60 electrons in a three-dimensional parabolic dot

N = 60 electrons have H = Σ½(pᵢ² + rᵢ²) + ΣV(rᵢⱼ) on ℝ³, in oscillator units, with V = 0.25/r for each of 1770 pair distances r. This is Hooke's atom with ω = 16 in atomic units. E is the ground-state energy.

Bounds are rounded outwards (lower ones down, upper ones up), and the constants in the Onsager bound in the safe direction. Gaps come from the printed numbers.

Filling shells gives 2 × 1.5 + 6 × 2.5 + 12 × 3.5 + 20 × 4.5 + 20 × 5.5 = 260 for V = 0, of which 258.5 is internal. Keeping fractions x of the internal kinetic energy and y of the trap leaves 258.5√(xy).

Tangent: convexity in r² gives 1/r ≥ 3/(2 × 3.35) − r²/(2 × 3.35³). Over 1770 pairs that uses 60 × 0.25/3.35³ = 0.39899 of the trap, so E ≥ 1.5 + 258.5√0.60101 + 663.75/3.35, at least 400.03.

Pairs: give them 0.02 of the kinetic energy and 0.41 of the trap, as 0.04p²/60 + 0.41r²/120 + 0.25/r each. Its levels are certified to be at least 0.1155 if even and 0.1157 if odd, and the Young diagram [2³⁰] allows the most even pairs, (1770 − 840)/2 = 465. So E ≥ 1.5 + 258.5√(0.98 × 0.59) + 465 × 0.1155 + 1305 × 0.1157 ≥ 402.75. Giving them everything, as Hall and Post do, yields 338.12.

Onsager: centre a countercharge 60 on the centre of mass, ρ = 0, filling a ball of radius 3.2. Its potential is at least 90(1 − ρ²/30.72)/3.2, and its self-energy is 2160/3.2. Spreading each electron in a ball of radius 3.2/∛60 costs at most 0.9∛60/3.2. As field energy is positive, ΣV + 0.4577637 × ½Σρᵢ² ≥ 0.25 × (1012.50000 − 66.06340) up to rounding, so E ≥ 1.5 + 258.5√0.5422363 + 236.60915, at least 428.46.

From above, average the C(30, 20) determinants of least quanta at internal frequency Ω. By relative quanta q, with 1/r in units of √(Ω/2π):
q | pairs | ⟨1/r⟩ | product
0 | 163095/1856 | 2 | 175.749
1 | 105165/232 | 4/3 | 604.397
2 | 83415/464 | 7/6 | 209.736
3 | 59145/116 | 1 | 509.871
4 | 127245/928 | 11/12 | 125.691
5 | 64785/232 | 5/6 | 232.705
6 | 24255/464 | 25/32 | 40.839
7 | 1890/29 | 35/48 | 47.522
8 | 9975/1856 | 133/192 | 3.723
The sum is 1950.233, so the energy is 1.5 + 129.25(Ω + 1/Ω) + 194.508√Ω, and Ω = 0.73 gives E ≤ 439.10.

Relative to the shift 439.10 − 260, the gaps are 22% for the tangent, 20% for pairs and 5.9% for Onsager, so 428.46 ≤ E ≤ 439.10.

For other N:
N | free | tangent point | tangent bound | radius | Onsager | Ω | upper
30 | 105 | 2.9 | 143.87 | 2.8 | 150.30 | 0.8 | 154.72
59 | 254.5 | 3.35 | 390.25 | 3.2 | 417.71 | 0.73 | 428.13
61 | 265.5 | 3.35 | 409.88 | 3.25 | 439.29 | 0.73 | 450.15
120 | 648 | 3.9 | 1142.55 | 3.75 | 1254.47 | 0.65 | 1279.94